Sturmian bounds for H₆⁵⁺ as a piece of the diamond lattice

Nuclei 1–6, each of charge 1, are fixed at (0,1,0), (1,0,1), (2,1,2), (3,2,1), (4,3,2) and (5,4,1), in units of 1/√3. An electron in ℝ³, at distances r₁, …, r₆ from them, has H = −½Δ − 1/r₁ − … − 1/r₆ in atomic units. We enclose its ground energy E.

Bounds are rounded outwards (lower ones down, upper ones up), and the ratios Mv/v up for E's lower bound and down for its upper one. Gaps and percentages of −E come from the printed bounds.

The point group is C₁, and no two sites are equivalent. The table gives the distances Rᵢⱼ, the potential of the other charges Zⱼ, and ⟨H⟩ (rounded up) in each nucleus's own 1s orbital. Distances, overlaps and matrices are shown rounded, but used unrounded.
site | to 1 | to 2 | to 3 | to 4 | to 5 | to 6 | Σ Zⱼ/Rᵢⱼ | 1s energy
1 | 0 | 1 | 1.63 | 1.91 | 2.83 | 3.42 | 2.78 | −2.90
2 | 1 | 0 | 1 | 1.63 | 2.52 | 3.27 | 3.32 | −3.20
3 | 1.63 | 1 | 0 | 1 | 1.63 | 2.52 | 3.62 | −3.44
4 | 1.91 | 1.63 | 1 | 0 | 1 | 1.63 | 3.75 | −3.54
5 | 2.83 | 2.52 | 1.63 | 1 | 0 | 1 | 3.36 | −3.24
6 | 3.42 | 3.27 | 2.52 | 1.63 | 1 | 0 | 2.61 | −2.76
Site 4 gives E ≤ −3.54, and merging all 6 units of charge gives E ≥ −18.

In the inner product of −½Δ + k²/2, k/rᵢ = Σₙ Pᵢₙ/n, where Pᵢₙ projects on the n² Sturmians of shell n about site i (hydrogen orbitals, all with exponent k). So H ≥ −k²/2 exactly when K = Σ ZᵢPᵢₙ/n is at most k (Birman–Schwinger). Past shell N, replacing 1/n by 1/(N+1) raises K and gives a lower bound on E, while replacing it by 0 gives an upper bound. As Σₙ Pᵢₙ = 1, either leaves a finite matrix.

For N = 1, K ≤ 3 + ½Σ ZᵢPᵢ₁, and that sum's nonzero eigenvalues are those of Mᵢⱼ = S(Rᵢⱼ)Zⱼ, with the overlap S(R) = (1+kR)e^(−kR). For a positive v, the top one lies between the least and greatest (Mv)ᵢ/vᵢ (Collatz–Wielandt). At k = 3.7, S(1) = 0.116, S(1.63) = 0.017, S(1.91) = 0.0068, S(2.52) = 0.00093 and the rest are under 0.0005. Here are M and a v:
M | 1 | 2 | 3 | 4 | 5 | 6 | v | Mv/v
1 | 1 | 0.116 | 0.017 | 0.007 | <0.001 | <0.001 | 1 | 1.141
2 | 0.116 | 1 | 0.116 | 0.017 | 0.001 | <0.001 | 1 | 1.251
3 | 0.017 | 0.116 | 1 | 0.116 | 0.017 | 0.001 | 1 | 1.267
4 | 0.007 | 0.017 | 0.116 | 1 | 0.116 | 0.017 | 1 | 1.273
5 | <0.001 | 0.001 | 0.017 | 0.116 | 1 | 0.116 | 1 | 1.251
6 | <0.001 | <0.001 | 0.001 | 0.017 | 0.116 | 1 | 1 | 1.134
So K ≤ 3 + 1.273/2 ≤ 3.7, and E ≥ −6.845.
For the upper bound, K ≥ Σ ZᵢPᵢ₁. At k = 2, S(1) = 0.406, S(1.63) = 0.163, S(1.91) = 0.105, S(2.52) = 0.039, S(2.83) = 0.023, S(3.27) = 0.011 and S(3.42) = 0.0085. Here are M and a v:
M | 1 | 2 | 3 | 4 | 5 | 6 | v | Mv/v
1 | 1 | 0.406 | 0.163 | 0.105 | 0.023 | 0.008 | 13 | 2.032
2 | 0.406 | 1 | 0.406 | 0.163 | 0.039 | 0.011 | 18 | 2.000
3 | 0.163 | 0.406 | 1 | 0.406 | 0.163 | 0.039 | 21 | 2.007
4 | 0.105 | 0.163 | 0.406 | 1 | 0.406 | 0.163 | 21 | 2.024
5 | 0.023 | 0.039 | 0.163 | 0.406 | 1 | 0.406 | 17 | 2.024
6 | 0.008 | 0.011 | 0.039 | 0.163 | 0.406 | 1 | 11 | 2.041
So K reaches 2.000 ≥ 2, and E ≤ −2.

More shells, with k tuned, give these bounds in interval arithmetic.
N | functions | tail 6/(N+1) | lower | upper | gap/(−E) | time
1 | 6 | 3 | −6.58 | −2.01 | 110% | 40 ms
2 | 30 | 2 | −4.72 | −2.97 | 42% | 30 ms
3 | 84 | 3/2 | −4.33 | −3.61 | 17% | 40 ms
4 | 180 | 6/5 | −4.23 | −3.95 | 6.7% | 80 ms
6 | 546 | 6/7 | −4.182 | −4.132 | 1.2% | 0.4 s
8 | 1224 | 2/3 | −4.174 | −4.156 | 0.43% | 2.7 s
9 | 1710 | 3/5 | −4.173 | −4.160 | 0.31% | 4.8 s
From N = 6 to 9 the gap falls like N^−3.3. The upper bound passes site 4's −3.54 by N = 3. An uncertified Ritz calculation in 294 Gaussians gives −4.168.

A cut only misprices the weight beyond it. Here, uncertified, are the N = 9 trial state's weights ⟨Pᵢₙ⟩ in percent, the Gaussians' ⟨1/rᵢ⟩ = −∂E/∂Zᵢ, and the same derivative of the N = 2 lower bound.
site | n=1 | 2 | 3 | 4 | 5 | 6 | n>6 | ⟨1/rᵢ⟩ | at N=2
1 | 5.8 | 18.1 | 30.5 | 25.6 | 11.8 | 4.0 | 4.2 | 0.649 | 0.964
2 | 16.8 | 29.4 | 27.7 | 15.5 | 6.1 | 2.1 | 2.4 | 0.866 | 1.21
3 | 37.6 | 39.2 | 16.6 | 4.5 | 1.0 | 0.4 | 0.7 | 1.19 | 1.44
4 | 43.2 | 36.7 | 15.1 | 3.2 | 0.9 | 0.3 | 0.6 | 1.25 | 1.44
5 | 16.8 | 28.1 | 28.7 | 16.6 | 5.7 | 1.9 | 2.2 | 0.858 | 1.14
6 | 3.0 | 11.2 | 23.4 | 26.7 | 18.9 | 9.0 | 7.8 | 0.542 | 0.883
So ⟨−½Δ⟩ ≈ −4.168 + 0.649 + 0.866 + 1.19 + 1.25 + 0.858 + 0.542 ≈ 1.2. Cutting only some sites from 6 shells to 2 drops the lower bound from −4.182 to −4.357 for {6} (4.2% of −E), −4.301 for {1} (2.9%), −4.253 for {2} (1.7%), −4.253 for {5} (1.7%), −4.200 for {3} (0.43%) and −4.197 for {4} (0.36%).

Changing the charge of {2}, at N = 6:
charge | E
0.25 | [−3.643, −3.605]
0.5 | [−3.803, −3.763]
0.75 | [−3.980, −3.937]
1 | [−4.182, −4.132]
1.25 | [−4.423, −4.356]
1.5 | [−4.73, −4.61]
E is concave in it, with slope −⟨1/r₂⟩. So the chords from 1 to 0.5 and 1.25 prove 0.65 ≤ ⟨1/r₂⟩ ≤ 1.17.